# Squares built from the electrons' equations of motion: the π electrons of the molecule CC(=O)C=N

The molecule C₃H₅NO (SMILES CC(=O)C=N, with its heavy atoms numbered from the left). Bond lengths in Å: C2–O 1.21; C4–N 1.25. We keep 4 electrons in 4 atom-centred combinations of RHF/6-31G orbitals, and freeze the other 34. They are 1 = p(C2), 2 = p(O), 3 = p(C4), 4 = p(N). Only the Coulomb integrals (pp|qq) are kept, and the mean field of the others is included in h.

H = Σ h_pq E_pq + ½ Σ (pq|rs) (E_pq E_rs − δ_qr E_ps), where E_pq = a†_p↑ a_q↑ + a†_p↓ a_q↓. It is defined by these rounded integrals, in units of 5 millihartree, with h_pq = h_qp and (pq|rs) = (qp|rs) = (rs|pq). Any others are zero.
h11 = −252, h22 = −296, h33 = −251, h44 = −247, h12 = −36, h13 = −23, h14 = 2, h23 = 3, h24 = −1, h34 = −33
(11|11) = 130, (11|22) = 74, (11|33) = 61, (11|44) = 41, (22|22) = 162, (22|33) = 42, (22|44) = 36, (33|33) = 125, (33|44) = 71, (44|44) = 146

Proved bounds are rounded outwards, and the gaps between them come from the printed numbers. Means, estimates and other approximate numbers below are rounded one at a time, so a list of them can miss its exact total in the last digit, and one that shows as zero may just be small. The bounds and gains that are used to compare choices come from unrounded coefficients, so a proof with rounded ones can differ from them. Choices that are combined are tuned again together, so their gains do not simply add.

The aim is to bound the lowest energy E of 4 electrons from below, with one pair of squares for each spin orbital. Write a1 = a_1↑, s1↓ = 2 a†_1↓ a_1↓ − 1, z1 = E_11 − 1, T12 = E_12 + E_21 and |A|² = A†A. In these terms,
H = −721 − 11 z1 − 63 z2 − 14.5 z3 − 26 z4 − 36 T12 − 23 T13 + 2 T14 + 3 T23 − T24 − 33 T34 + 65 z1² + 81 z2² + 62.5 z3² + 73 z4² + 74 z1 z2 + 61 z1 z3 + 41 z1 z4 + 42 z2 z3 + 36 z2 z4 + 71 z3 z4

## A trial state

For an upper bound use a Gutzwiller state ψ. Start from the determinant with these molecular orbitals, given as unnormalized combinations of orbitals 1 to 4:
two electrons in each of (11, 25, 1, −2) and (7, −1, 30, 50)
Expand it in occupations of the original orbitals, and multiply each term by g_p for every doubly occupied p, with g = (0.9, 0.45, 1, 0.4).
Summing exactly over its determinants gives, after rounding,
⟨z⟩ ≈ (−0.26, 0.28, −0.05, 0.03), with the variances (0.32, 0.30, 0.31, 0.29)
⟨T12⟩ ≈ 1.73, ⟨T13⟩ ≈ 0.44, ⟨T14⟩ ≈ 0.14, ⟨T23⟩ ≈ −0.01, ⟨T24⟩ ≈ −0.35, ⟨T34⟩ ≈ 1.76
and E ≤ −818.04.

## The squares

The commutator [a_p, H] is a sum of hops h_pq a_q, plus a_p times the potential of the other electrons. Take an operator of that form, with adjustable coefficients:
B_p = (φ_p + Δ_p s_p↓) a_p + Σ f_pq a_q, with φ_p = v_p + Σ Λ_pq z_q, and both sums over q ≠ p.
If B_p were exactly [a_p, H − μN], and removing an electron from p and adding one to it each cost a sharp energy w, measured from the chemical potential μ, then w a_p + B_p and w a_p† − B_p† would both annihilate the ground state. Scaling w and B_p together only changes the weight of their squares, so our w needn't be that energy. So let G_p be (|w a_p + B_p|² + |w a_p† − B_p†|²)/4w, plus the same with the spins exchanged. Its terms with six fermion operators cancel, and expanding gives
G_p = w/2 + ½ Σ f_pq (1 − Λ_pq/2w) T_pq + Δ_p (2 z_p² − 1) + (1 + Δ_p/w) φ_p z_p + (Σ f_pq² + Δ_p² + φ_p²)/2w ≥ 0.
We allow an f_pq only where h_pq isn't zero. Then f_pq + f_qp ≈ 2 h_pq would pay for a whole hop, though it is usually best to pay for only part. Each Δ_p takes 2 Δ_p z_p² out of the repulsion, and the constant is least when w² ≈ Σ f_pq² + Δ_p² + v_p². Whatever hopping is left over can still be bounded by filling levels, and whatever repulsion is left over can be dropped, so long as it stays positive.

## Using only each orbital's own repulsion

Begin with every Λ = 0. For charges that add up to zero, the repulsion is at least about 25.8 Σ z², so equal Δ could be at most about 12.9. Tuning all the coefficients numerically, and keeping the best of five attempts after rounding, gives
w1 = 42.6, B1 = (13.3 + 17.2 s1↓) a1 − 34.1 a2 − 16.5 a3 − 3.3 a4
w2 = 26.3, B2 = (−11.7 + 13.9 s2↓) a2 − 21 a1 − 0.4 a3 + 3.5 a4
w3 = 6.4, B3 = (0.6 + 2.6 s3↓) a3 − 2.5 a1 − 0.1 a2 − 5.3 a4
w4 = 50, B4 = (0.1 + 27 s4↓) a4 − 3.8 a1 + 6.6 a2 − 41.3 a3

Expanded and rounded, without the terms that round to zero, these give
G1 ≈ 26.6 + 18.7 z1 − 17.1 T12 − 8.3 T13 − 1.7 T14 + 34.4 z1²
G2 ≈ 14.1 − 17.9 z2 − 10.5 T12 − 0.2 T23 + 1.8 T24 + 27.8 z2²
G3 ≈ 3.8 + 0.8 z3 − 1.3 T13 − 0.1 T23 − 2.7 T34 + 5.2 z3²
G4 ≈ 22.9 + 0.2 z4 − 1.9 T14 + 3.3 T24 − 20.7 T34 + 54 z4²

What the unrounded G leave is
H − Σ G ≈ −788.5 − 29.7 z1 − 45.1 z2 − 15.3 z3 − 26.2 z4 − 8.5 T12 − 13.5 T13 + 5.6 T14 + 3.3 T23 − 6.1 T24 − 9.7 T34 + 30.6 z1² + 53.2 z2² + 57.3 z3² + 19 z4² + 74 z1 z2 + 61 z1 z3 + 41 z1 z4 + 42 z2 z3 + 36 z2 z4 + 71 z3 z4
Exact elimination shows that its quadratic part W(z), before rounding, is nonnegative for charges that add up to zero, so we can drop the square W(z − m), with the tuned centre m = (−0.28, 0.32, −0.06, 0.02), which has the same sum as z. With the unrounded coefficients, that leaves a constant of at least −676.49 and a matrix of terms in the E_pq whose eigenvalues, rounded down, are −43.08, −33.64, −33.63 and −3.28. Filling the lowest gives E ≥ −676.49 − 2·43.08 − 2·33.64 = −829.93.

The lower bound is at most 11.89 below the upper bound. Evaluating each nonnegative part in ψ shows where that slack lies.

| part | slack |
| --- | --- |
| G1 | 1.61 |
| G2 | 0.87 |
| G3 | 0.19 |
| G4 | 0.63 |
| the dropped square W(z − m) | 5.83 |
| the one-electron part, above its minimum | 2.76 |

## Adding the other orbitals' charges

The Δ are limited by the patterns of charges on which W nearly vanishes, and it is smallest on about (−0.5, 0.1, −0.5, 1.0). These squares make each charge fluctuate, but say nothing about how different charges are correlated, so the bound acts as if they fluctuated together in the cheapest way. A term Λ_pq lets G_p limit the covariance of z_p and z_q, so it should help most where the covariance that the bound assumes is furthest from that in ψ. The table has every pair. The last column is the gain from allowing that pair's two Λ (computed, allowing several squares for each orbital, and not proved).

| pair | covariance that the bound assumes | in ψ | gain |
| --- | --- | --- | --- |
| 1–2 | −0.25 | −0.28 | 1.34 |
| 1–3 | −0.29 | −0.03 | 3.10 |
| 1–4 | 0.25 | −0.01 | 3.32 |
| 2–3 | 0.25 | −0.01 | 3.33 |
| 2–4 | −0.22 | −0.01 | 2.86 |
| 3–4 | −0.26 | −0.27 | 1.31 |

A pair can help with others though not alone, so we start from all those in the table, and leave out each in turn, smallest gain first, if 90% of their combined gain remains. With several squares still allowed, all the pairs in the table would together gain about 4.68, and 1–3 and 2–3 alone give 4.26 of that. Tuning again as before, with just one G for each orbital, gives
w1 = 37.7, B1 = (12.1 + 15.1 s1↓ + 1.4 z3) a1 − 29.4 a2 − 15.6 a3 − 3.9 a4
w2 = 36.9, B2 = (−17.4 + 20.3 s2↓ − 5.6 z3) a2 − 28.8 a1 − 0.1 a3 + 5.5 a4
w3 = 52.9, B3 = (2.9 + 25.9 s3↓ + 42.5 z1 + 39.6 z2) a3 − 13.3 a1 − 0.1 a2 − 42.7 a4
w4 = 10.5, B4 = (0.1 + 5.9 s4↓) a4 − 1.1 a1 + 1.6 a2 − 8.5 a3

Expanded and rounded, without the terms that round to zero, these give
G1 ≈ 23.6 + 16.9 z1 + 0.4 z3 − 14.7 T12 − 7.7 T13 − 2 T14 + 30.2 z1² + 2 z1 z3
G2 ≈ 19.5 − 27 z2 + 2.6 z3 − 14.4 T12 − 0.1 T23 + 2.8 T24 + 40.6 z2² + 0.4 z3² − 8.7 z2 z3
G3 ≈ 25.9 + 2.3 z1 + 2.2 z2 + 4.3 z3 − 4 T13 − 21.4 T34 + 17.1 z1² + 14.8 z2² + 51.8 z3² + 31.8 z1 z2 + 63.3 z1 z3 + 59 z2 z3
G4 ≈ 4.6 + 0.2 z4 − 0.6 T14 + 0.8 T24 − 4.3 T34 + 11.8 z4²

What the unrounded G leave is
H − Σ G ≈ −794.6 − 30.3 z1 − 38.2 z2 − 21.9 z3 − 26.2 z4 − 6.9 T12 − 11.4 T13 + 4.5 T14 + 3.1 T23 − 4.6 T24 − 7.4 T34 + 17.7 z1² + 25.6 z2² + 10.2 z3² + 61.2 z4² + 42.2 z1 z2 − 4.3 z1 z3 + 41 z1 z4 − 8.3 z2 z3 + 36 z2 z4 + 71 z3 z4
Exact elimination shows that its quadratic part W(z), before rounding, is nonnegative for charges that add up to zero, so we can drop the square W(z − m), with the tuned centre m = (0.13, 0, −0.18, 0.05), which has the same sum as z. With the unrounded coefficients, that leaves a constant of at least −692.76 and a matrix of terms in the E_pq whose eigenvalues, rounded down, are −37.03, −30.22, −30.16 and −4.96. Filling the lowest gives E ≥ −692.76 − 2·37.03 − 2·30.22 = −827.26.

The lower bound is at most 9.22 below the upper bound. Evaluating each nonnegative part in ψ shows where that slack lies.

| part | slack |
| --- | --- |
| G1 | 1.68 |
| G2 | 1.58 |
| G3 | 0.97 |
| G4 | 0.17 |
| the dropped square W(z − m) | 2.40 |
| the one-electron part, above its minimum | 2.39 |
| rounding of the total and of the rows above | 0.03 |

## Result

So −827.26 ≤ E ≤ −818.04 is proved for this Hamiltonian. The window is 9.22 wide (about 46 millihartree). Diagonalizing in floating point gives E ≈ −818.28, which isn't part of the proof.

# The same method for the π electrons of the molecule CC(=O)C=N with its C4–N bond stretched to 1.60 Å

The molecule C₃H₅NO (SMILES CC(=O)C=N, with its heavy atoms numbered from the left), with its C4–N bond stretched from 1.25 to 1.60 Å. Bond lengths in Å: C2–O 1.21. We keep 4 electrons in 4 atom-centred combinations of RHF/6-31G orbitals, and freeze the other 34. They are 1 = p(C2), 2 = p(O), 3 = p(C4), 4 = p(N). Only the Coulomb integrals (pp|qq) are kept, and the mean field of the others is included in h.

H = Σ h_pq E_pq + ½ Σ (pq|rs) (E_pq E_rs − δ_qr E_ps), where E_pq = a†_p↑ a_q↑ + a†_p↓ a_q↓. It is defined by these rounded integrals, in units of 5 millihartree, with h_pq = h_qp and (pq|rs) = (qp|rs) = (rs|pq). Any others are zero.
h11 = −249, h22 = −292, h33 = −239, h44 = −230, h12 = −36, h13 = −23, h14 = 1, h23 = 3, h34 = −18
(11|11) = 130, (11|22) = 74, (11|33) = 61, (11|44) = 37, (22|22) = 162, (22|33) = 42, (22|44) = 34, (33|33) = 120, (33|44) = 60, (44|44) = 138

The aim is to bound the lowest energy E of 4 electrons from below, with one pair of squares for each spin orbital. Write a1 = a_1↑, s1↓ = 2 a†_1↓ a_1↓ − 1, z1 = E_11 − 1, T12 = E_12 + E_21 and |A|² = A†A. In these terms,
H = −702 − 12 z1 − 61 z2 − 16 z3 − 30 z4 − 36 T12 − 23 T13 + T14 + 3 T23 − 18 T34 + 65 z1² + 81 z2² + 60 z3² + 69 z4² + 74 z1 z2 + 61 z1 z3 + 37 z1 z4 + 42 z2 z3 + 34 z2 z4 + 60 z3 z4

## A trial state

For an upper bound use a Gutzwiller state ψ. Start from the determinant with these molecular orbitals, given as unnormalized combinations of orbitals 1 to 4:
two electrons in each of (9, 20, 1, −2) and (3, 0, 9, 20)
Expand it in occupations of the original orbitals, and multiply each term by g_p for every doubly occupied p, with g = (0.9, 0.45, 0.9, 0.2).
Summing exactly over its determinants gives, after rounding,
⟨z⟩ ≈ (−0.23, 0.28, −0.06, 0.01), with the variances (0.33, 0.30, 0.20, 0.15)
⟨T12⟩ ≈ 1.71, ⟨T13⟩ ≈ 0.54, ⟨T14⟩ ≈ 0.19, ⟨T23⟩ ≈ −0.09, ⟨T34⟩ ≈ 1.38
and E ≤ −773.79.

## Using only each orbital's own repulsion

Begin with every Λ = 0. For charges that add up to zero, the repulsion is at least about 26.06 Σ z², so equal Δ could be at most about 13.0. Tuning all the coefficients numerically, and keeping the best of five attempts after rounding, gives
w1 = 58.7, B1 = (13.8 + 17.3 s1↓) a1 − 45.6 a2 − 30.9 a3 − 2 a4
w2 = 21.3, B2 = (−9.4 + 12.5 s2↓) a2 − 16.6 a1 + 0.3 a3
w3 = 7.4, B3 = (1.1 + 3.5 s3↓) a3 − 3.9 a1 + 0.1 a2 − 5.1 a4
w4 = 39.4, B4 = (−0.7 + 28.2 s4↓) a4 − 1.4 a1 − 27.5 a3

Expanded and rounded, without the terms that round to zero, these give
G1 ≈ 42.1 + 17.9 z1 − 22.8 T12 − 15.5 T13 − T14 + 34.6 z1²
G2 ≈ 10.4 − 14.9 z2 − 8.3 T12 + 0.2 T23 + 25 z2²
G3 ≈ 3.9 + 1.6 z3 − 2 T13 + 0.1 T23 − 2.6 T34 + 7 z3²
G4 ≈ 11.2 − 1.2 z4 − 0.7 T14 − 13.8 T34 + 56.4 z4²

What the unrounded G leave is
H − Σ G ≈ −769.6 − 29.9 z1 − 46.1 z2 − 17.6 z3 − 28.8 z4 − 4.9 T12 − 5.6 T13 + 2.7 T14 + 2.8 T23 − 1.7 T34 + 30.4 z1² + 56 z2² + 53 z3² + 12.6 z4² + 74 z1 z2 + 61 z1 z3 + 37 z1 z4 + 42 z2 z3 + 34 z2 z4 + 60 z3 z4
Exact elimination shows that its quadratic part W(z), before rounding, is nonnegative for charges that add up to zero, so we can drop the square W(z − m), with the tuned centre m = (−0.24, 0.24, −0.26, 0.26), which has the same sum as z. With the unrounded coefficients, that leaves a constant of at least −626.98 and a matrix of terms in the E_pq whose eigenvalues, rounded down, are −42.3, −38.77, −38.65 and −24.99. Filling the lowest gives E ≥ −626.98 − 2·42.3 − 2·38.77 = −789.12.

The lower bound is at most 15.33 below the upper bound.

| part | slack |
| --- | --- |
| G1 | 3.64 |
| G2 | 1.43 |
| G3 | 0.64 |
| G4 | 0.76 |
| the dropped square W(z − m) | 6.58 |
| the one-electron part, above its minimum | 2.27 |
| rounding of the total and of the rows above | 0.01 |

## Adding the other orbitals' charges

The Δ are limited by the patterns of charges on which W nearly vanishes, and it is smallest on about (−0.3, −0.1, −0.6, 1.0). The table has every pair. The last column is the gain from allowing that pair's two Λ (computed, allowing several squares for each orbital, and not proved).

| pair | covariance that the bound assumes | in ψ | gain |
| --- | --- | --- | --- |
| 1–2 | −0.25 | −0.28 | 2.11 |
| 1–3 | −0.29 | −0.04 | 2.95 |
| 1–4 | 0.20 | −0.01 | 3.09 |
| 2–3 | 0.22 | −0.01 | 3.42 |
| 2–4 | −0.16 | −0.01 | 2.45 |
| 3–4 | −0.19 | −0.14 | 1.56 |

A pair can help with others though not alone, so we start from all those in the table, and leave out each in turn, smallest gain first, if 90% of their combined gain remains. With several squares still allowed, all the pairs in the table would together gain about 5.10, and 1–3 and 2–3 alone give 4.64 of that. Tuning again as before, with just one G for each orbital, gives
w1 = 54.6, B1 = (13.7 + 17.1 s1↓ + 1.5 z3) a1 − 41.4 a2 − 29.2 a3 − 1.8 a4
w2 = 29, B2 = (−13.9 + 17.5 s2↓ − 7.9 z3) a2 − 22 a1 + 0.5 a3
w3 = 49.5, B3 = (4.8 + 31.6 s3↓ + 48.5 z1 + 45.4 z2) a3 − 13.7 a1 + 0.4 a2 − 32.4 a4
w4 = 2, B4 = (1.5 s4↓) a4 − 0.1 a1 − 1.3 a3

Expanded and rounded, without the terms that round to zero, these give
G1 ≈ 38.1 + 18 z1 + 0.4 z3 − 20.7 T12 − 14.4 T13 − 0.9 T14 + 34.2 z1² + 2 z1 z3
G2 ≈ 14 − 22.3 z2 + 3.8 z3 − 11 T12 + 0.3 T23 + 35 z2² + 1.1 z3² − 12.7 z2 z3
G3 ≈ 16 + 4.7 z1 + 4.4 z2 + 7.9 z3 − 3.5 T13 + 0.1 T23 − 16.2 T34 + 23.8 z1² + 20.8 z2² + 63.2 z3² + 44.5 z1 z2 + 79.5 z1 z3 + 74.4 z2 z3
G4 ≈ 0.5 − 0.1 T14 − 0.7 T34 + 3 z4²

What the unrounded G leave is
H − Σ G ≈ −770.5 − 34.7 z1 − 43.1 z2 − 28 z3 − 30 z4 − 4.3 T12 − 5.1 T13 + 2 T14 + 2.6 T23 − 1.2 T34 + 7 z1² + 25.2 z2² − 4.3 z3² + 66 z4² + 29.5 z1 z2 − 20.4 z1 z3 + 37 z1 z4 − 19.7 z2 z3 + 34 z2 z4 + 60 z3 z4
Exact elimination shows that its quadratic part W(z), before rounding, is nonnegative for charges that add up to zero, so we can drop the square W(z − m), with the tuned centre m = (−0.14, 0.23, −0.01, −0.08), which has the same sum as z. With the unrounded coefficients, that leaves a constant of at least −627.59 and a matrix of terms in the E_pq whose eigenvalues, rounded down, are −40.94, −38.47, −38.44 and −25.92. Filling the lowest gives E ≥ −627.59 − 2·40.94 − 2·38.47 = −786.41.

The lower bound is at most 12.62 below the upper bound.

| part | slack |
| --- | --- |
| G1 | 3.59 |
| G2 | 2.51 |
| G3 | 1.14 |
| G4 | 0.04 |
| the dropped square W(z − m) | 3.34 |
| the one-electron part, above its minimum | 2.00 |

## Result

So −786.41 ≤ E ≤ −773.79 is proved for this Hamiltonian. The window is 12.62 wide (about 63 millihartree). Diagonalizing in floating point gives E ≈ −774.21, which isn't part of the proof.

# The same method for the π electrons of the molecule CC(=O)C=N with its C4–N bond stretched to 2.20 Å

The molecule C₃H₅NO (SMILES CC(=O)C=N, with its heavy atoms numbered from the left), with its C4–N bond stretched from 1.25 to 2.20 Å. Bond lengths in Å: C2–O 1.21. We keep 4 electrons in 4 atom-centred combinations of RHF/6-31G orbitals, and freeze the other 34. They are 1 = p(C2), 2 = p(O), 3 = p(C4), 4 = p(N). Only the Coulomb integrals (pp|qq) are kept, and the mean field of the others is included in h.

H = Σ h_pq E_pq + ½ Σ (pq|rs) (E_pq E_rs − δ_qr E_ps), where E_pq = a†_p↑ a_q↑ + a†_p↓ a_q↓. It is defined by these rounded integrals, in units of 5 millihartree, with h_pq = h_qp and (pq|rs) = (qp|rs) = (rs|pq). Any others are zero.
h11 = −247, h22 = −289, h33 = −229, h44 = −201, h12 = −36, h13 = −23, h23 = 3, h34 = −7
(11|11) = 130, (11|22) = 74, (11|33) = 60, (11|44) = 31, (22|22) = 162, (22|33) = 42, (22|44) = 30, (33|33) = 116, (33|44) = 47, (44|44) = 135

The aim is to bound the lowest energy E of 4 electrons from below, with one pair of squares for each spin orbital. Write a1 = a_1↑, s1↓ = 2 a†_1↓ a_1↓ − 1, z1 = E_11 − 1, T12 = E_12 + E_21 and |A|² = A†A. In these terms,
H = −682 − 17 z1 − 62 z2 − 22 z3 − 25.5 z4 − 36 T12 − 23 T13 + 3 T23 − 7 T34 + 65 z1² + 81 z2² + 58 z3² + 67.5 z4² + 74 z1 z2 + 60 z1 z3 + 31 z1 z4 + 42 z2 z3 + 30 z2 z4 + 47 z3 z4

## A trial state

For an upper bound use a Gutzwiller state ψ. Start from the determinant with these molecular orbitals, given as unnormalized combinations of orbitals 1 to 4:
two electrons in each of (24, 50, 7, −11) and (9, 7, 17, 50)
Expand it in occupations of the original orbitals, and multiply each term by g_p for every doubly occupied p, with g = (0.9, 0.45, 0.6, 0.05).
Summing exactly over its determinants gives, after rounding,
⟨z⟩ ≈ (−0.20, 0.25, −0.04, 0.00), with the variances (0.33, 0.30, 0.11, 0.03)
⟨T12⟩ ≈ 1.68, ⟨T13⟩ ≈ 0.66, ⟨T23⟩ ≈ −0.04, ⟨T34⟩ ≈ 0.65
and E ≤ −740.76.

## Using only each orbital's own repulsion

Begin with every Λ = 0. For charges that add up to zero, the repulsion is at least about 27.0 Σ z², so equal Δ could be at most about 13.5. Tuning all the coefficients numerically, and keeping the best of five attempts after rounding, gives
w1 = 55.6, B1 = (11 + 13.9 s1↓) a1 − 42.4 a2 − 32.1 a3
w2 = 30.1, B2 = (−13.8 + 18.2 s2↓) a2 − 22.9 a1 + 1.2 a3
w3 = 11.8, B3 = (1.5 + 8.5 s3↓) a3 − 6.8 a1 + 0.5 a2 − 4.6 a4
w4 = 24.6, B4 = (2.7 + 22.7 s4↓) a4 − 9.4 a3

Expanded and rounded, without the terms that round to zero, these give
G1 ≈ 42.2 + 13.8 z1 − 21.2 T12 − 16.1 T13 + 27.8 z1²
G2 ≈ 14.3 − 22.1 z2 − 11.5 T12 + 0.6 T23 + 36.4 z2²
G3 ≈ 3.4 + 2.6 z3 − 3.4 T13 + 0.3 T23 − 2.3 T34 + 17 z3²
G4 ≈ 2 + 5.2 z4 − 4.7 T34 + 45.4 z4²

What the unrounded G leave is
H − Σ G ≈ −743.9 − 30.8 z1 − 39.9 z2 − 24.6 z3 − 30.7 z4 − 3.4 T12 − 3.6 T13 + 2.2 T23 + 37.2 z1² + 44.6 z2² + 41 z3² + 22.1 z4² + 74 z1 z2 + 60 z1 z3 + 31 z1 z4 + 42 z2 z3 + 30 z2 z4 + 47 z3 z4
Exact elimination shows that its quadratic part W(z), before rounding, is nonnegative for charges that add up to zero, so we can drop the square W(z − m), with the tuned centre m = (−0.14, 0.27, −0.08, −0.05), which has the same sum as z. With the unrounded coefficients, that leaves a constant of at least −623.14 and a matrix of terms in the E_pq whose eigenvalues, rounded down, are −33.04, −32.91, −32.89 and −23.17. Filling the lowest gives E ≥ −623.14 − 2·33.04 − 2·32.91 = −755.04.

The lower bound is at most 14.28 below the upper bound.

| part | slack |
| --- | --- |
| G1 | 3.54 |
| G2 | 2.49 |
| G3 | 1.52 |
| G4 | 0.45 |
| the dropped square W(z − m) | 5.11 |
| the one-electron part, above its minimum | 1.16 |
| rounding of the total and of the rows above | 0.01 |

## Adding the other orbitals' charges

The Δ are limited by the patterns of charges on which W nearly vanishes, and it is smallest on about (1.0, −0.7, −0.6, 0.3). The table has every pair. The last column is the gain from allowing that pair's two Λ (computed, allowing several squares for each orbital, and not proved).

| pair | covariance that the bound assumes | in ψ | gain |
| --- | --- | --- | --- |
| 1–2 | −0.26 | −0.27 | 2.37 |
| 1–3 | −0.23 | −0.06 | 2.09 |
| 1–4 | 0.12 | 0.00 | 2.15 |
| 2–3 | 0.16 | −0.02 | 2.88 |
| 2–4 | −0.08 | 0.00 | 1.62 |
| 3–4 | −0.07 | −0.03 | 1.50 |

A pair can help with others though not alone, so we start from all those in the table, and leave out each in turn, smallest gain first, if 90% of their combined gain remains. With several squares still allowed, all the pairs in the table would together gain about 3.83, and 1–2 and 2–3 alone give 3.73 of that. Tuning again as before, with just one G for each orbital, gives
w1 = 62.9, B1 = (11.8 + 19.7 s1↓ + 8.8 z2) a1 − 44.6 a2 − 35.2 a3
w2 = 39.9, B2 = (−18.8 + 25.4 s2↓ + 5.3 z1 − 10.6 z3) a2 − 28.8 a1 + 2.5 a3
w3 = 12.8, B3 = (2.3 + 9.7 s3↓ − 2.3 z2) a3 − 7.1 a1 + 0.8 a2 − 4.3 a4
w4 = 28.6, B4 = (2.6 + 26.9 s4↓) a4 − 9.7 a3

Expanded and rounded, without the terms that round to zero, these give
G1 ≈ 41.6 + 15.5 z1 + 1.7 z2 − 20.7 T12 − 17.6 T13 + 39.4 z1² + 0.6 z2² + 11.6 z1 z2
G2 ≈ 17.5 − 2.5 z1 − 30.8 z2 + 5 z3 − 13.4 T12 + 1.4 T23 + 0.4 z1² + 50.8 z2² + 1.4 z3² + 8.7 z1 z2 − 1.4 z1 z3 − 17.3 z2 z3
G3 ≈ 3.3 − 0.4 z2 + 4 z3 − 3.6 T13 + 0.4 T23 − 2.2 T34 + 0.2 z2² + 19.4 z3² − 4 z2 z3
G4 ≈ 1.8 + 5 z4 − 4.9 T34 + 53.8 z4²

What the unrounded G leave is
H − Σ G ≈ −746.3 − 30 z1 − 32.5 z2 − 31 z3 − 30.5 z4 − 1.8 T12 − 1.9 T13 + 1.1 T23 + 25.2 z1² + 29.4 z2² + 37.2 z3² + 13.7 z4² + 53.8 z1 z2 + 61.4 z1 z3 + 31 z1 z4 + 63.4 z2 z3 + 30 z2 z4 + 47 z3 z4
Exact elimination shows that its quadratic part W(z), before rounding, is nonnegative for charges that add up to zero, so we can drop the square W(z − m), with the tuned centre m = (−0.11, 0.13, 0.14, −0.16), which has the same sum as z. With the unrounded coefficients, that leaves a constant of at least −640.33 and a matrix of terms in the E_pq whose eigenvalues, rounded down, are −27.86, −27.84, −27.81 and −22.62. Filling the lowest gives E ≥ −640.33 − 2·27.86 − 2·27.84 = −751.73.

The lower bound is at most 10.97 below the upper bound.

| part | slack |
| --- | --- |
| G1 | 3.68 |
| G2 | 3.92 |
| G3 | 1.71 |
| G4 | 0.43 |
| the dropped square W(z − m) | 0.59 |
| the one-electron part, above its minimum | 0.62 |
| rounding of the total and of the rows above | 0.02 |

## Result

So −751.73 ≤ E ≤ −740.76 is proved for this Hamiltonian. The window is 10.97 wide (about 55 millihartree). Diagonalizing in floating point gives E ≈ −741.13, which isn't part of the proof.